Quantum free energy of a triple well at T = 1/3

With ħ and Boltzmann's constant 1, H = p²/2 + V on the whole line, and V = (1/4)x⁶ − x⁴ + x². Bound F = −T ln Z, where Z = tr e^(−H/T).

Bounds are rounded outwards (lower ones down, upper ones up), and the gaps between them come from the printed numbers, unless stated otherwise.

Take a Gaussian state centred at 0 with variances 5/11 in x and 3/5 in p. By Wick, ⟨x⁶⟩ ≈ 1.4087, ⟨x⁴⟩ ≈ 0.6198 and ⟨x²⟩ ≈ 0.4545, so ⟨H⟩ ≈ 0.3000 + 0.3522 − 0.6198 + 0.4545 ≈ 0.4869. The variances' product is (n + ½)² = 3/11, and that Bose occupation n gives the entropy S = (n + 1)ln(n + 1) − n ln n ≈ 0.1071. Any state has ⟨H⟩ − TS ≥ F (Gibbs–Bogoliubov), so F ≤ 0.4512.

Oscillator states |n⟩ of frequency 7/6 have ⟨H⟩ ≈ 0.39359n³ − 0.51166n² + 1.1256n + 0.46441, whose lowest values are 0.464, 1.472, 3.818, 9.863, 21.970. By Peierls's inequality their Boltzmann factors sum to at most Z, so all those with n ≤ 39 together give F ≤ 0.4486.

From below, V = (43/400)x² − 441/2000 + P with P = ((1/4)x² + 1/20)(x² − 21/10)² ≥ 0. Dropping P lowers every level, and leaves a harmonic well with floor −441/2000 and ω² = 43/200. The floor plus T ln(2 sinh(ω/2T)), about −0.22050 + 0.13647, gives F ≥ −0.0841.

Golden–Thompson, tr e^(A+B) ≤ tr e^A e^B, puts F above its classical value: Z ≤ √(T/2π) ∫e^(−V/T). The first factor is 0.23033, and interval arithmetic puts the integral at most 2.2823, so F ≥ 0.2143. Keeping ω²x²/2 with the kinetic energy, for ω = 2/3, Mehler's kernel gives Z ≤ √(ω/(2π sinh(ω/T))) ∫exp((κx² − V)/T) with κ = ω²/2 − Tω tanh(ω/2T) ≈ 0.05298. The first factor is 0.17104, and with κ unrounded the integral is at most 2.6883, so F ≥ 0.2589.

Jensen's inequality for paths about their centroid (Feynman–Hibbs) smears V with variance 1/(12T) = 1/4 into (1/4)x⁶ − (1/16)x⁴ + (13/64)x² + 31/256. The same formula then bounds Z from below, with an integral of at least 1.15636, so F ≤ 0.4410. Binding paths to their centroid with frequency ω = 4/3 (Feynman–Kleinert) cuts the variance to v = (T/ω²)(u coth u − 1) ≈ 0.2015, where u = ω/2T, and adds T ln(sinh u/u) − ω²v/2 ≈ 0.0193. The potential is then about 0.25x⁶ − 0.2444x⁴ + 0.2478x² + 0.1297. Unrounded, it gives an integral of at least 1.2264, so F ≤ 0.4214.

Another split, picked for its gap in a larger basis, is V = (75/64)x² − 363/128 + P with P = ((1/4)x² + 3/8)(x² − 11/4)². Now keep P, and let Π project on the harmonic well's lowest states. The levels of ΠHΠ bound F from above. Replacing P by the smaller PΠ(ΠPΠ)⁻¹ΠP (Bazley–Fox) bounds it from below, and changes only finitely many harmonic levels, so the rest sum exactly. Gaps are relative to the estimated mean energy above V's minimum, Δ ≈ 0.481.
states | F ≥ | F ≤ | gap/Δ | time
2 | 0.235 | 0.500 | 55% | <0.01 s
4 | 0.331 | 0.417 | 18% | <0.01 s
6 | 0.376 | 0.405 | 6.0% | <0.01 s
8 | 0.378 | 0.394 | 3.3% | <0.01 s
12 | 0.3832 | 0.3856 | 0.50% | <0.01 s
16 | 0.38363 | 0.38410 | 0.098% | <0.01 s
24 | 0.383851 | 0.383880 | 0.0060% | <0.01 s
32 | 0.3838644 | 0.3838676 | 0.00067% | <0.01 s
With 12 states the first levels lie in [0.411, 0.414], [1.227, 1.233], [2.44, 2.49], [4.26, 4.32], [6.33, 6.63]. With the first split, 12 states would leave an unrounded gap of 21% of Δ.

These are the bounds on F over a range of temperatures, with each simple method's parameters chosen anew.
T | harmonic: F ≥ | classical: F ≥ | Mehler: F ≥ | 32 states | Gaussian: F ≤ | Peierls: F ≤ | Hibbs: F ≤ | Kleinert: F ≤
4/3 | −1.346 | −0.528 | −0.491 | [−0.390, −0.389] | −0.115 | −0.214 | −0.374 | −0.377
2/3 | −0.425 | 0.059 | 0.099 | [0.215, 0.216] | 0.345 | 0.322 | 0.249 | 0.242
1/3 | −0.085 | 0.214 | 0.258 | [0.383, 0.384] | 0.452 | 0.449 | 0.441 | 0.422
1/6 | 0.029 | 0.216 | 0.263 | [0.410, 0.411] | 0.463 | 0.463 | 0.577 | 0.457
1/12 | 0.057 | 0.170 | 0.218 | [0.411, 0.412] | 0.463 | 0.462 | 2.063 | 0.462